Weighted clusters for the mixed-spin (1, 1/2) XY model on a modulated simple cubic lattice, J = (0.5, 0.4, 1, 0.5), Δ = 0

Spins 1 (A sites) and 1/2 (B and C sites) sit on an infinite simple cubic lattice with a periodic pattern of couplings. Its 3D cell has four sites (A1, A2, B, C), and B(0,−1,−1) is B shifted by (0,−1,−1) cells. Each cell's twelve bonds form four symmetry classes:
class 1, J₁ = 0.5: A1–B, A1–B(0,−1,−1), A2–B, A2–B(−1,−1,0) (making sheets)
class 2, J₂ = 0.4: A1–C, A1–C(1,1,0), A2–C, A2–C(0,1,1) (making sheets)
class 3, J₃ = 1: A1–A2(1,0,0), A1–A2(0,0,−1) (making chains)
class 4, J₄ = 0.5: B–C(0,1,0), B–C(1,1,1) (making chains)
H = Σ J (SˣᵢSˣⱼ + SʸᵢSʸⱼ + Δ SᶻᵢSᶻⱼ) counts each bond once, with Δ = 0 and ħ = 1. Bound the ground-state energy per site, e.

Bounds are rounded outwards (lower ones down, upper ones up), and the levels in the term-by-term sum down. Unless stated otherwise, gaps and percentages come from the printed numbers.

Let t₁, t₂, t₃, t₄ be the means of ⟨SˣSˣ + SʸSʸ⟩ over each class and z₁, z₂, z₃, z₄ those of ⟨SᶻSᶻ⟩ over each class. Then e = 0.5 t₁ + 0.4 t₂ + 0.5 t₃ + 0.25 t₄. One bond splits by its total Sᶻ, with levels ±√0.125, 0 in class 1; ±√0.08, 0 in class 2; ±√2, 0, −1, 1, 0 in class 3; −0.25, 0.25, 0 in class 4. Term by term, e ≥ −0.3536 − 0.2829 − (1/2) × 1.4143 − (1/2) × 0.25 > −1.4687.

Any state bounds e from above. These repeat a unit along the given cell vectors, perhaps with commuting or disjoint gates on top, so that interval arithmetic can evaluate them on the infinite lattice.
optimized unit | repeated by | e ≤
eight unentangled spins | (1,1,0) (1,0,1) (0,1,1) | −1.0125 + 10⁻⁶
eight spins with 24 commuting gates exp(−iθSᶻSᶻ), one a bond, in local axes | (1,1,0) (1,0,1) (0,1,1) | −1.0502
two 12-site clusters | (2,0,0) (1,1,2) (0,1,−1) | −1.0405
two 8-site clusters joined by two 4-site and two 3-site gates | (1,1,2) (1,1,0) (1,−1,0) | −1.0478

For Anderson's cluster bound, spread one cell's total couplings, 2 for t₁, 1.6 for t₂, 2 for t₃, 1 for t₄, 0 for z₁, 0 for z₂, 0 for z₃ and 0 for z₄, over the matching terms in a cluster, to make an operator W. Averaged over its symmetry copies, ⟨W⟩ = 4e in the ground state, so e ≥ λ/4 for its lowest eigenvalue λ. The weights can be tuned, and other terms added with weights that cancel over equivalent places, since neither changes that average. These are five of 38 clusters tried with tuned weights, each the best trade-off of bound and simplicity in its size range, except IV, picked as a weaker contrast:
I, a square with two of its 16 neighbours: A1, B, C(0,1,0), A2(0,0,−1), B(0,0,−1), B(−1,−1,−1)
II, a class-3 bond with five of its ten neighbours: A1, A2(1,0,0), B(0,−1,−1), C(1,0,0), B, C(1,1,1), A1(1,0,1)
III, A1 with five of its six neighbours and four further sites: A1, B(0,−1,−1), A2(1,0,0), A2(0,0,−1), C, C(1,1,0), B(1,0,0), B(0,−1,0), B(0,0,−1), B(−1,−1,−1)
IV, a class-3 bond with eight of its ten neighbours: A1, A2(1,0,0), B, B(1,0,0), B(0,−1,0), B(0,−1,−1), C, C(1,0,0), C(1,1,0), C(1,1,1)
V, A1 with its six neighbours and six further sites: A1, B(0,−1,−1), A2(1,0,0), A2(0,0,−1), B, C, C(1,1,0), B(1,0,0), B(0,−1,0), B(0,0,−1), B(−1,−1,−1), C(0,1,0), C(1,1,1)

The table has certified lower bounds on e, with the number of free weights in brackets. The gap is from a row's best bound to the best trial state's energy, relative to that energy's magnitude, 1.0502.
cluster | sites | bonds by class | equal weights | tuned weights | added one- and two-site terms | added three-site terms | gap | seconds
I | 6 | 3+1+1+1 | −1.1921 | −1.1898 (2) | −1.1837 (5) | −1.1837 (11) | 13% | 0.4
II | 7 | 2+2+2+2 | −1.1599 | −1.1508 (2) | −1.1473 (7) | −1.1472 (17) | 9.2% | 0.7
III | 10 | 5+2+2+4 | −1.1217 | −1.1191 (2) | −1.1153 (5) | −1.1153 (11) | 6.2% | 1
IV | 10 | 4+4+1+4 | −1.1467 | none free | none free | none free | 9.2% | 0.3
V | 13 | 6+4+2+6 | −1.1116 | −1.1057 (8) | −1.0973 (25) | not run | 4.5% | 18
On V, tuned weights close 9.6% of the gap from −1.1116 and added one- and two-site terms 14%.

Number the sites of V from 1 to 13. Each row's terms share its weight evenly.
for | terms | equal weight | mean in a ground state of that W | tuned weight
t₁ | 1–2 | 1/3 | −0.523 | 0.4
t₁ | 1–5 | 1/3 | −0.512 | 1
t₁ | 3–8, 3–9, 4–10, 4–11 | 4/3 | −0.549 | 0.6
t₂ | 1–6, 1–7 | 0.8 | −0.518 | 1.5
t₂ | 3–13, 4–12 | 0.8 | −0.559 | 0.1
t₃ | 1–3, 1–4 | 2 | −1.111 | 2
t₄ | 5–12, 5–13 | 1/3 | −0.286 | 0.5
t₄ | 6–9, 6–11, 7–8, 7–10 | 2/3 | −0.287 | 0.5
z₁ | 1–2 | 0 | −0.037 | 0.2
z₁ | 1–5 | 0 | −0.033 | −0.3
z₁ | 3–8, 3–9, 4–10, 4–11 | 0 | −0.063 | 0.1
z₂ | 1–6, 1–7 | 0 | −0.038 | −0.2
z₂ | 3–13, 4–12 | 0 | −0.073 | 0.2
z₃ | 1–3, 1–4 | 0 | −0.149 | 0
z₄ | 5–12, 5–13 | 0 | −0.041 | −0.1
z₄ | 6–9, 6–11, 7–8, 7–10 | 0 | −0.041 | 0.1
Equal weights let t₁ be −0.549 on 3–8 but −0.512 on the equivalent 1–5. Tuning gives these two terms the weights 0.15 and 1.0, and both means become −0.535 in a mixture of the tuned W's lowest states. For total Sᶻ = 0, 1, 2, 3, 4, W's lowest levels are −4.4226, −4.3975, −4.3178, −4.1677, −3.9147, and no other sector goes below the least of them. With these rounded weights, interval Cholesky factorization proves W ≥ −4.4227, so e ≥ −1.1057.

That optimum still tells apart operators that the lattice makes equivalent. Added terms equalize the sets (a), (b) and (c) in turn, each the best of up to four tried, using four of the 17 further free weights.
set | added terms | mean just before its turn | weight
(a) | SˣSˣ + SʸSʸ on 1–8, 1–9, 1–10, 1–11 | 0.487 | −0.7
(a) | SˣSˣ + SʸSʸ on 2–3, 2–4 | 0.521 | 0.1
(a) | SˣSˣ + SʸSʸ on 3–5, 4–5 | 0.524 | 0.6
(b) | SˣSˣ + SʸSʸ on 1–12, 1–13 | 0.502 | −0.4
(b) | SˣSˣ + SʸSʸ on 3–6, 3–7, 4–6, 4–7 | 0.519 | 0.4
(c) | (Sᶻ₁)² | 0.497 | 0.2
(c) | (Sᶻ₃)², (Sᶻ₄)² | 0.461 | −0.2
The 16 earlier weights are now 0.5, 1.8, −0.3, 1.8, −0.2, 2, 0.5, 0.5, 0.4, −0.9, 0.5, −0.3, 0.3, 0, −0.1, 0.1. With this rounding, W ≥ −4.3979, so e ≥ −1.0995, a gain of 0.0062. With unrounded weights, the three steps bring 75%, 13% and 11% of the gain (99% in all, owing to rounding). The table's −1.0973 comes from a separate certificate, with all 25 free weights tuned to seven decimals.

The best lower bound is the table's entry for V with added one- and two-site terms, whose certificate isn't printed. So −1.0973 ≤ e ≤ −1.0502, which is 0.0377 to 0.0848 below the unentangled state's −1.0125. Quantum Monte Carlo on 864 sites at temperature 1/20 gives an uncertified −1.0575 ± 0.0004, 85% of the way from the lower bound to the upper.
uncertified mean | optimum of cluster V | best trial state | difference × coefficient in e
t₁ | −0.5388 | −0.5069 | 0.0160
t₂ | −0.5293 | −0.5043 | 0.0100
t₃ | −1.0958 | −1.0603 | 0.0178
t₄ | −0.2730 | −0.2598 | 0.0033
z₁ | −0.0498 | −0.0245 | 0.0000
z₂ | −0.0401 | −0.0210 | 0.0000
z₃ | −0.1131 | −0.0989 | 0.0000
z₄ | −0.0255 | −0.0150 | 0.0000
The last column adds up to 0.0471, which is cluster V's gap.

Retuning cluster III, without added terms, at other values of Δ gives these bounds, beside some of its uncertified means:
Δ | e ≥ | z₁ | z₂ | z₃ | z₄
−0.6 | −1.0481 | −0.05 | −0.05 | −0.10 | −0.03
−0.4 | −1.0693 | −0.06 | −0.05 | −0.11 | −0.03
−0.2 | −1.0929 | −0.06 | −0.05 | −0.13 | −0.03
0.2 | −1.1483 | −0.08 | −0.06 | −0.16 | −0.04
0.4 | −1.1809 | −0.09 | −0.07 | −0.18 | −0.05
0.8 | −1.2618 | −0.13 | −0.10 | −0.24 | −0.07
Used as a trial state at another Δ, the original ground state has energy e + (0.5 z₁ + 0.4 z₂ + 0.5 z₃ + 0.25 z₄)(Δ), which can't be below that row's bound. Since e ≤ −1.0502, Δ = 0.8 gives 0.5 z₁ + 0.4 z₂ + 0.5 z₃ + 0.25 z₄ ≥ (−1.2618 + 1.0502)/0.8 ≥ −0.265 and Δ = −0.6 gives 0.5 z₁ + 0.4 z₂ + 0.5 z₃ + 0.25 z₄ ≤ (−1.0481 + 1.0502)/(−0.6) ≤ −0.003.